Weighted clusters for the spin-1 Heisenberg model on the frustrated bilayer square lattice, J = (1, 0.5, 0.6)

Spins 1 sit on the infinite frustrated bilayer square lattice. Its 2D cell has two sites (A1, A2), and A1(1,0) is A1 shifted by (1,0) cells. Each cell's nine bonds form three symmetry classes:
class 1, J₁ = 1: A1–A1(1,0), A1–A1(0,1), A2–A2(1,0), A2–A2(0,1) (in a layer, making separate nets)
class 2, J₂ = 0.5: A1–A2 (rungs, making dimers)
class 3, J₃ = 0.6: A1–A2(1,0), A1–A2(−1,0), A1–A2(0,1), A1–A2(0,−1) (diagonals between the layers, making separate nets)
H = Σ J Sᵢ·Sⱼ counts each bond once, with ħ = 1. Bound the ground-state energy per site, e.

Bounds are rounded outwards (lower ones down, upper ones up). Gaps and percentages come from the printed numbers.

Let c₁, c₂, c₃ be the means of ⟨S·S⟩ over each class. Then e = 2c₁ + 0.25 c₂ + 1.2 c₃. Adding angular momenta shows 4c₁ ≥ −5 on a four-arm star (A1, A1(1,0), A1(−1,0), A1(0,1), A1(0,−1)), 4c₁ + 4c₃ ≥ −9 on an eight-arm star and 2c₁ + 2c₂ + 2c₃ ≥ −4 on a tetrahedron (A1, A2, A1(1,0), A2(1,0)). Multiplying by 0.2, 0.2375 and 0.125 and summing gives e ≥ −3.6375.

Any state bounds e from above. These repeat a unit along the given cell vectors, perhaps with commuting or disjoint gates on top, so that interval arithmetic can evaluate them on the infinite lattice.
optimized unit | repeated by | e ≤
four unentangled spins | (1,1) (1,−1) | −2.95 + 10⁻⁶
four spins with 18 commuting gates exp(−iθSᶻSᶻ), one a bond, in local axes | (1,1) (1,−1) | −3.1730
one 8-site cluster | (2,0) (0,2) | −3.0713
two 10-site clusters joined by six 3-site and one 2-site gate | (3,−1) (1,3) | −3.1393

For Anderson's cluster bound, spread one cell's total couplings, 4 for c₁, 0.5 for c₂ and 2.4 for c₃, over the matching terms in a cluster, to make an operator W. Averaged over its symmetry copies, ⟨W⟩ = 2e in the ground state, so e ≥ λ/2 for its lowest eigenvalue λ. The weights can be tuned, and other terms added with weights that cancel over equivalent places, since neither changes that average. These are six of 41 clusters tried with tuned weights, each the best trade-off of bound and simplicity in its size range, except V, picked as a weaker contrast:
I, a triangle with one of its 13 neighbours: A1, A2, A2(1,0), A2(2,0)
II, a triangle with two of its 13 neighbours: A1, A2, A2(1,0), A2(0,1), A2(0,−1)
III, a triangle with four of its 13 neighbours: A1, A2, A2(1,0), A2(0,1), A2(0,−1), A1(0,1), A1(0,−1)
IV, A1 with seven of its nine neighbours: A1, A1(−1,0), A2, A2(−1,0), A1(1,0), A2(1,0), A1(0,1), A1(0,−1)
V, a class-1 square with four of its 20 neighbours: A1, A1(1,0), A1(1,1), A1(0,1), A2, A2(1,0), A2(0,1), A2(1,1)
VI, a class-2 bond with its eight neighbours: A1, A2, A1(1,0), A1(−1,0), A1(0,1), A1(0,−1), A2(1,0), A2(−1,0), A2(0,1), A2(0,−1)

The table has certified lower bounds on e, with the number of free weights in brackets. The gap is from a row's best bound to the best trial state's energy, relative to that energy's magnitude, 3.1730.
cluster | sites | bonds by class | equal weights | tuned weights | added pair terms | added four-site terms | gap | seconds
I | 4 | 2+1+1 | −4.0255 | −4.0254 (1) | −4.0254 (2) | none free | 27% | <0.1
II | 5 | 3+1+3 | −4.0167 | −4.0167 (2) | −4.0167 (4) | −4.0167 (5) | 27% | <0.1
III | 7 | 5+3+5 | −3.6294 | −3.5901 (5) | −3.5901 (12) | −3.5901 (21) | 13% | 0.3
IV | 8 | 6+3+6 | −3.5143 | −3.4834 (5) | −3.4834 (14) | −3.4834 (33) | 9.8% | 0.7
V | 8 | 8+4+8 | −3.7891 | none free | none free | none free | 19% | <0.1
VI | 10 | 8+5+8 | −3.3754 | −3.3673 (1) | −3.3672 (2) | not run | 6.1% | 3
On VI, tuned weights close 4.0% of the gap from −3.3754 and added pair terms 0.049%. The 7 sites of III beat the 8 of V by 0.199.

Number the sites of VI from 1 to 10. Each row's terms share its weight evenly.
for | terms | equal weight | mean in a ground state of that W | tuned weight
c₁ | 1–3, 1–4, 1–5, 1–6, 2–7, 2–8, 2–9, 2–10 | 4 | −1.180 | 4
c₂ | 1–2 | 0.1 | 0.972 | −1
c₂ | 3–7, 4–8, 5–9, 6–10 | 0.4 | 0.993 | 1.5
c₃ | 1–7, 1–8, 1–9, 1–10, 2–3, 2–4, 2–5, 2–6 | 2.4 | −1.052 | 2.4
Equal weights let c₂ be 0.972 on 1–2 but 0.993 on the equivalent 3–7. Tuning gives these two terms the weights −1.0 and 0.38, and both means become 0.987 in a mixture of the tuned W's lowest states. For total Sᶻ = 4, 5, 6, 7, 8, W's lowest levels are −6.7347, −6.7347, −6.7347, −3.9195, −0.7074, and no other sector goes below the least of them. With these rounded weights, interval Cholesky factorization proves W ≥ −6.7348, so e ≥ −3.3674. The table's −3.3673 comes from a separate certificate, with the weights tuned to seven decimals.

The best lower bound is the table's entry for VI with added pair terms, whose certificate isn't printed. So −3.3672 ≤ e ≤ −3.1730, which is 0.2230 to 0.4172 below the unentangled state's −2.95. Diagonalizing 12 sites with periods (2,−2) (1,2) gives an uncertified −1.7719, which the upper bound rules out for the infinite lattice.
uncertified mean | optimum of cluster VI | best trial state | difference × coefficient in e
c₁ | −1.1623 | −1.1003 | 0.1240
c₂ | 0.9867 | 0.9867 | 0.0000
c₃ | −1.0743 | −1.0160 | 0.0700
The last column adds up to 0.1940, which differs from cluster VI's gap of 0.1942 owing to rounding.

Retuning cluster IV, without added terms, at other values of J₂ gives these bounds, beside its uncertified means:
J₂ | e ≥ | c₁ | c₂ | c₃
−0.1 | −3.7834 | −1.17 | 1.00 | −1.17
0.1 | −3.6834 | −1.17 | 1.00 | −1.17
0.3 | −3.5834 | −1.17 | 1.00 | −1.17
0.7 | −3.3834 | −1.17 | 1.00 | −1.17
0.9 | −3.2834 | −1.17 | 1.00 | −1.17
1.3 | −3.0834 | −1.17 | 1.00 | −1.17
Used as a trial state at another J₂, the original ground state has energy e + (0.5 c₂)(J₂ − 0.5), which can't be below that row's bound. Since e ≤ −3.1730, J₂ = 1.3 gives c₂ ≥ (−3.0834 + 3.1730)/0.4 ≥ 0.224.